Certified bond orders and spin densities of an acyclic C₉H₁₁ radical in the Pariser–Parr–Pople model

The molecule is C₉H₁₁, with the SMILES [CH2]C(C=C)=CC(=C)C=C. Its nine carbons, numbered in that order, have one π orbital each, and the eight bonds are 1–2–3–4, 5–6–7, 8–9, 2–5 and 6–8. The Hamiltonian is H = −t Σ hᵢⱼ + U Σ nᵢ↑nᵢ↓ + Σ Vᵢⱼ(nᵢ − 1)(nⱼ − 1), where hᵢⱼ = Σσ (c†ᵢσ cⱼσ + h.c.) hops along a bond. Here t = 2.4 eV and U = 8 eV. The geometry is idealized as flat, with bonds of 1.4 Å and 120° angles; 5–2–3–4, 3–2–5–6, 2–5–6–8 and 5–6–8–9 are trans. The last sum has each pair of atoms once. At r Å apart, Vᵢⱼ is the screened form U/(2√(1 + 0.6117r²)) rounded to 0.01 eV, which at the shortest distances gives 2.70 eV at 1.40 Å, 1.87 eV at 2.42 Å and 1.66 eV at 2.80 Å.

Consider the lowest state of this finite lattice model with nine π electrons and total spin S = Sᶻ = 1/2, or the equal mixture if there are several. We bound its expectation values of 12 local operators X, such as h₃₄, Sᶻ₅, n₁↑n₁↓ and S₃·S₄. A bond's order is ⟨hᵢⱼ⟩/2.

Bounds are rounded outwards (lower ones down, upper ones up). Ratios and percentages come from the printed numbers.

The Hückel levels are ±4.978, ±3.883, ±2.004, ±1.483 and 0 eV, so nine free electrons leave an open shell, with one in the orbital at 0 eV. Atom by atom, the frontier orbital is (0.58, 0, 0, 0, −0.58, 0, 0.58, 0, 0) at 0 eV. A Lanczos vector of spin 1/2 over 15,876 determinants shows that the lowest doublet has ⟨H⟩ ≤ −15.4097 eV, against −13.7205 eV for the best determinant found, a correlation energy of 1.6892 eV. So that doublet's ⟨X⟩ lies between the least and greatest values over all moments that obey its ceiling on ⟨H⟩, make ⟨A†B⟩ a positive semidefinite matrix, and have ⟨A†Z⟩ = 0 for Z = Σnᵢ − 9 and the total Sᶻ − 1/2 and S⁺. They are also invariant under particle–hole conjugation and the symmetry (1↔7, 2↔6, 3↔8, 4↔9). A and B run over 1, cᵢσ, nᵢ, nᵢ↑nᵢ↓, cᵢ↑cᵢ↓ and the spins Sᵢ and the families below, together with adjoints, spin-rotated images and i ↔ j.

level | added | moments | ⟨H⟩ ≥ | room under the ceiling | room/correlation energy | seconds for all X
1 | nᵢ↓cᵢ↑ on the 9 atoms | 222 | −16.9754 | 1.5657 | 93% | 1.8
2 | c†c and cc on all 36 pairs (the D, Q and G conditions) | 1456 | −15.6188 | 0.2091 | 12% | 110
3 | Sᶻᵢcⱼ↑ + S⁻ᵢcⱼ↓ on the 8 bonds; nᵢcⱼ↑ on the 8 bonds | 1763 | −15.5624 | 0.1527 | 9.0% | 150
4 | stationarity conditions, ⟨[H, A†B]⟩ = 0, true of any eigenstate, for A and B of the form cᵢ↑ or nᵢ↓cᵢ↑ | 1815 | −15.5588 | 0.1491 | 8.8% | 130

Each end of each interval on ⟨X⟩ has its own verified certificate.

X | free electrons | level 1 | level 2 | level 3 | level 4 | symmetry-averaged trial state
h₁₂ | 1.437 | [0.45, 1.80] | [0.98, 1.53] | [1.035, 1.497] | [1.135, 1.397] | 1.312
h₂₃ | 0.791 | [0.15, 1.47] | [0.49, 1.01] | [0.521, 0.962] | [0.624, 0.862] | 0.714
h₂₅ | 1.084 | [0.28, 1.40] | [0.74, 1.21] | [0.783, 1.182] | [0.883, 1.091] | 0.991
h₃₄ | 1.833 | [0.76, 1.95] | [1.34, 1.79] | [1.403, 1.768] | [1.435, 1.741] | 1.631
h₃₄ − h₂₃ | 1.042 | [−0.51, 1.69] | [0.40, 1.24] | [0.497, 1.197] | [0.623, 1.066] | 0.917
Sᶻ₁ | 0.167 | [−0.24, 0.35] | [0.104, 0.296] | [0.123, 0.289] | [0.143, 0.268] | 0.217
Sᶻ₂ | 0.000 | [−0.22, 0.28] | [−0.108, 0.020] | [−0.105, 0.007] | [−0.084, −0.008] | −0.065
Sᶻ₅ | 0.167 | [−0.25, 0.48] | [0.02, 0.35] | [0.050, 0.333] | [0.093, 0.290] | 0.222
n₁↑n₁↓ | 0.222 | [0.00, 0.27] | [0.061, 0.154] | [0.068, 0.148] | [0.080, 0.134] | 0.110
n₂↑n₂↓ | 0.250 | [0.07, 0.34] | [0.127, 0.207] | [0.137, 0.206] | [0.140, 0.203] | 0.176
S₂·S₃ | −0.059 | [−0.63, 0.63] | [−0.213, −0.019] | [−0.188, −0.026] | [−0.179, −0.031] | −0.091
S₃·S₄ | −0.315 | [−0.69, 0.69] | [−0.550, −0.382] | [−0.541, −0.399] | [−0.531, −0.409] | −0.480

Level 2 proves that bond 3–4 has a higher order than 2–3, that the interaction lowers ⟨n₁↑n₁↓⟩ and that the interaction lowers ⟨S₃·S₄⟩. Level 4 proves that the spin density on atom 2 is negative. Subtracting level 4's intervals of h₃₄ and h₂₃ would give [0.573, 1.117], 1.23 times as wide as bounding the difference itself. Stationarity narrows the intervals by 9% for S₂·S₃ up to 48% for h₂₅.

A worse trial state raises the ceiling. At level 3 the interval for h₂₃ then grows like this:

ceiling raised by | room | interval | width/√room
0 | 0.1527 | [0.521, 0.962] | 1.1
0.2 | 0.3527 | [0.407, 1.073] | 1.1
0.5 | 0.6527 | [0.287, 1.189] | 1.1
2 | 2.1527 | [−0.078, 1.518] | 1.1

From the first row to the third, the width goes as the room to the power 0.49, near the ½ expected if the least energy at fixed ⟨X⟩ is quadratic in ⟨X⟩.